Ground state of a quantum graph with one independent loop and six Dirichlet ends

The wires are AB, AC, BC, DE, DF, FG, FI, GH, IK, KL, LM, LN, AO, CO, IO, KO, NO of length 1; BD, GJ, NO of length 3. On each, the Hamiltonian is −d²/dx². At an end marked O, ψ = 0. At the vertices A to N, ψ is continuous and its outgoing slopes add up to zero. Bound the lowest level λ₁.

Bounds are rounded outwards (lower ones down, upper ones up), and the tabulated energies are rounded up. Gaps come from the printed bounds.

The total length is 26, and cutting DE, FG, GH, GJ or LM would isolate a part from O, so rearrangement onto an interval with one free end gives λ₁ ≥ π²/2704 ≥ 0.00365.

The torsion function w solves −w″ = 1. Its vertex values, named after the vertices, obey Σ(own − neighbour's)/ℓ = Σℓ/2, summed over a vertex's wires, of lengths ℓ:

6A − 2B − 2C = 3
−6A + 14B − 6C − 2D = 15
−2A − 2B + 6C = 3
−2B + 14D − 6E − 6F = 15
−2D + 2E = 1
−2D + 6F − 2G − 2I = 3
−6F + 14G − 6H − 2J = 15
−2G + 2H = 1
−2F + 6I − 2K = 3
−2G + 2J = 9
−2I + 6K − 2L = 3
−2K + 6L − 2M − 2N = 3
−2L + 2M = 1
−6L + 14N = 15

So (A, B, C, D, E, F, G, H, I, J, K, L, M, N) = (2135, 3454, 2135, 7288, 7560, 6934, 9382, 9654, 3316, 11830, 2198, 2462, 2734, 1638)/544.

wire | ℓ | w, with x from the first end | maximum | ∫w | ∫w²
AB | 1 | 2135/544 + 1591x/544 − x²/2 | 6.349 at B | 5.22 | 28
AC | 1 | 2135/544 + x/2 − x²/2 | 4.050 at x = 1/2 | 4.01 | 16
BC | 1 | 1727/272 − 1047x/544 − x²/2 | 6.349 at B | 5.22 | 28
BD | 3 | 1727/272 + 1047x/272 − x²/2 | 13.40 at D | 31.87 | 351
DE | 1 | 911/68 + x − x²/2 | 13.90 at E | 13.73 | 189
DF | 1 | 911/68 − 41x/272 − x²/2 | 13.40 at D | 13.16 | 173
FG | 1 | 3467/272 + 5x − x²/2 | 17.25 at G | 15.08 | 229
FI | 1 | 3467/272 − 1673x/272 − x²/2 | 12.75 at F | 9.50 | 94
GH | 1 | 4691/272 + x − x²/2 | 17.75 at H | 17.58 | 309
GJ | 3 | 4691/272 + 3x − x²/2 | 21.746 at J | 60.74 | 1235
IK | 1 | 829/136 − 423x/272 − x²/2 | 6.096 at I | 5.15 | 27
KL | 1 | 1099/272 + 67x/68 − x²/2 | 4.526 at x = 67/68 | 4.37 | 19
LM | 1 | 1231/272 + x − x²/2 | 5.026 at M | 4.86 | 24
LN | 1 | 1231/272 − 69x/68 − x²/2 | 4.526 at L | 3.85 | 15
AO | 1 | 2135/544 − 1863x/544 − x²/2 | 3.925 at A | 2.05 | 5
CO | 1 | 2135/544 − 1863x/544 − x²/2 | 3.925 at C | 2.05 | 5
IO | 1 | 829/136 − 761x/136 − x²/2 | 6.096 at I | 3.13 | 13
KO | 1 | 1099/272 − 963x/272 − x²/2 | 4.040 at K | 2.10 | 6
NO | 3 | 819/272 + 135x/272 − x²/2 | 3.134 at x = 135/272 | 6.77 | 18
NO | 1 | 819/272 − 683x/272 − x²/2 | 3.011 at N | 1.59 | 3

For a positive function, the least value of −w″/w is a lower bound (Barta), so λ₁ ≥ 1/max w ≥ 0.04598. As a trial state, w gives λ₁ ≤ ∫w/∫w² ≈ 212.0/2787, at most 0.07607.

Grounding one more vertex (ψ = 0 there) gives a lowest level of at most λ₂. The new torsion function peaks at 20.92 for A, 418/21 for B, 20.92 for C, 13.44 for D, 16.46 for E, 9 for F, 6.338 for G, 9.491 for H, 50/3 for I, 9.801 for J, 525/26 for K, 695/33 for L, 21.40 for M and 21.46 for N. With G grounded it has A = 3609/1214, B = 5397/1214, C = 3609/1214, D = 3510/607, E = 7627/1214, F = 3919/1214, H = 1/2, I = 1458/607, J = 9/2, K = 1504/607, L = 4287/1214, M = 2447/607, N = 1569/607 and peaks on BD, so Barta gives λ₂ ≥ 0.157.

The energy of w is 212.0/2787 ≈ 0.07607, and its variance is 26/2787 − 0.07607² ≈ 0.003542. Temple's bound is 0.07607 − 0.003542/(0.157 − 0.07607), so λ₁ ≥ 0.03230, no better than Barta's 0.04598. Each further step solves −v″ = w and replaces w by v. The table gives its energy and variance, and Temple's bound both with λ₂ ≥ 0.157 and with λ₂ ≥ 0.226, which an exact count of levels proves.

step | upper | variance | lower, with 0.157 | with 0.226 | smaller gap/upper | time so far
1 | 0.07607 | 0.003542 | 0.03230 | 0.05244 | 31% | <1 ms
2 | 0.0668781 | 0.0001095 | 0.06566 | 0.06618 | 1.0% | 4 ms
3 | 0.066384 | 6.73×10⁻⁶ | 0.066309 | 0.066341 | 0.065% | 7 ms
4 | 0.0663484 | 5.11×10⁻⁷ | 0.0663427 | 0.0663451 | 0.0050% | 10 ms